A ground-state bootstrap for a spin-½ chain with XXX, XX and Z terms

Each site n ∈ ℤ has a spin ½, with Pauli matrices Xₙ, Yₙ, Zₙ, and

H = Σₙ [−XₙXₙ₊₁Xₙ₊₂ + 1.5 XₙXₙ₊₁ − Zₙ].

Without a trial state, bound ⟨XₙXₙ₊₁⟩ and the energy per site, e, in every translation-invariant ground state.

Bounds are rounded outwards (lower ones down, upper ones up). Widths and percentages come from the printed bounds.

A ground state is stationary and no local operator A can lower its energy, so ⟨[H, A]⟩ = 0 and ⟨A†[H, A]⟩ ≥ 0. Here

[H, Xₙ] = 2i(−Yₙ),
[H, Yₙ] = 2i(Xₙ + 1.5Xₙ₋₁Zₙ + 1.5ZₙXₙ₊₁ − Xₙ₋₂Xₙ₋₁Zₙ − Xₙ₋₁ZₙXₙ₊₁ − ZₙXₙ₊₁Xₙ₊₂),
[H, Zₙ] = 2i(−1.5Xₙ₋₁Yₙ − 1.5YₙXₙ₊₁ + Xₙ₋₂Xₙ₋₁Yₙ + Xₙ₋₁YₙXₙ₊₁ + YₙXₙ₊₁Xₙ₊₂).

A semidefinite program over locally translation-invariant density matrices on four spins gives only ⟨XₙXₙ₊₁⟩ ≥ −1. Each line adds one equation, or the real part of one inequality, rescaled and with its strings translated to the origin. It was picked for its gain and brevity, from up to 12 violated ones tried at that step. Its value at the previous optimum and the program's new bound follow. Any last steps that gained almost nothing are left out.
- A = 3X₁ + iY₁: ⟨10Z₁ − 3X₁X₂ + 3X₁X₂X₃⟩ ≥ 6 (was 3.00), and now ⟨XₙXₙ₊₁⟩ ≥ −0.903.
- A = X₁Y₂: ⟨3Z₁ + 2X₁X₂ − 2Y₁Y₂ − 2Z₁X₂ − 2X₁Z₃ + 3X₁Z₂X₃ − 2X₁Z₂X₃X₄⟩ = 0 (was −0.40), and now ⟨XₙXₙ₊₁⟩ ≥ −0.895.
- A = X₁Y₂X₃: ⟨2Z₁ − 3X₁Z₂ − 3Z₁X₂ − 2X₁X₂X₃ + 2X₁Y₂Y₃ + 2Y₁Y₂X₃ + 2X₁Z₂X₄ + 2X₁Z₃X₄⟩ = 0 (was −0.45), and now ⟨XₙXₙ₊₁⟩ ≥ −0.886.

Starting afresh from ⟨XₙXₙ₊₁⟩ ≤ 1:
- A = 2Y₁Z₂ + 2Z₁Y₂ + iZ₁Z₂: ⟨12X₁ + 8Z₁ − 35X₁X₂ − 24X₁X₃ + 30X₁X₂X₃ + 8X₁X₂X₄ + 8X₁X₃X₄ − 8X₁X₂X₃X₄⟩ ≥ 0 (was −67.00), and now ⟨XₙXₙ₊₁⟩ ≤ 0.781.
- A = Y₁Z₂ + Z₁Y₂ − 2iZ₁Z₂: ⟨6X₁ − Z₁ + 5X₁X₂ + 3X₁X₃ − X₁X₂X₄ − X₁X₃X₄ − 4X₁X₂X₃X₄⟩ ≤ 0 (was 6.20), and now ⟨XₙXₙ₊₁⟩ ≤ 0.494.
- A = 2X₁X₂ + iY₁X₂ + Z₁Z₂: ⟨17Z₁ − 14X₁X₂ + 2Y₁Y₂ + 2Z₁X₂ − 8Z₁Z₂ + 2X₁Z₃ + 10X₁X₂X₃ + 3X₁Z₂X₃ − 2X₁Z₂X₃X₄⟩ ≥ 8 (was −6.08), and now ⟨XₙXₙ₊₁⟩ ≤ 0.322.
- A = 2X₁ + iY₁ + iY₁Z₂: ⟨2Z₁ − 6X₁X₂ + 2Z₁Z₂ + 5X₁X₂X₃ − 3X₁X₂Z₃ + 2X₁X₂X₃Z₄⟩ ≥ 4 (was 0.14), and now ⟨XₙXₙ₊₁⟩ ≤ 0.223.

Starting afresh from e ≤ 2.585:
- A = Z₁ + iY₁X₂: ⟨4X₁ + 2Z₁ − 6X₁X₂ − 3X₁X₃ + 6X₁X₂X₃ + 2X₁X₂X₄⟩ ≥ 3 (was −20.67), and now e ≤ 0.501.
- A = Y₁Z₂ + Z₁Y₂ − 2iZ₁Z₂: ⟨6X₁ − Z₁ + 5X₁X₂ + 3X₁X₃ − X₁X₂X₄ − X₁X₃X₄ − 4X₁X₂X₃X₄⟩ ≤ 0 (was 8.00), and now e ≤ 0.243.
- A = X₂ + X₁X₂ + iX₁Y₂: ⟨2X₁ − 5Z₁ + 3X₁X₂ − 2X₁Z₂ + 2Z₁Z₂ − 3X₁X₂X₃⟩ ≤ −2 (was 1.99), and now e ≤ −0.059.

The state may be averaged over complex conjugation and over the Pauli strings that commute with H, which settles many equations. With the remaining ones that fit the window (for single strings A within it), and the inequalities of all A on k adjacent spins, the bounds are as follows. Widths are those of e, relative to the estimate |e| ≈ 1.73581 from the trial state below.

spins | k | equations | ⟨XₙXₙ₊₁⟩ | e | width / |e| | time
3 | 1 | 1 | −0.899 to 0.379 | −1.786 to −0.765 | 59% | 0.06 s
4 | 2 | 6 | −0.870 to −0.196 | −1.753 to −1.373 | 22% | 0.1 s
5 | 3 | 32 | −0.793 to −0.383 | −1.752 to −1.673 | 4.6% | 2 s
6 | 3 | 144 | −0.765 to −0.423 | −1.740 to −1.683 | 3.3% | 34 s

A matrix-product state of bond dimension 32 has ⟨XₙXₙ₊₁⟩ = −0.5945 and proves e ≤ −1.73581. On five spins:

conditions | ⟨XₙXₙ₊₁⟩
equations only | −0.874 to 0.971
equations, k = 1 | −0.869 to −0.124
equations, k = 2 | −0.857 to −0.287
equations, k = 3 | −0.793 to −0.383
e ≤ −1.73581 only | −0.647 to −0.431
equations, k = 3, e ≤ −1.73581 | −0.637 to −0.487

The interval from commutators, of width 0.410, is 1.9 times wider than the one from the trial energy, of width 0.216. On five spins positivity alone gives e ≥ −1.752, and commutators add nothing to these digits. Without a trial state, the best bounds are −0.765 ≤ ⟨XₙXₙ₊₁⟩ ≤ −0.423 and −1.740 ≤ e ≤ −1.683. They come from the first table's row for six spins. The programs' certificates are not printed.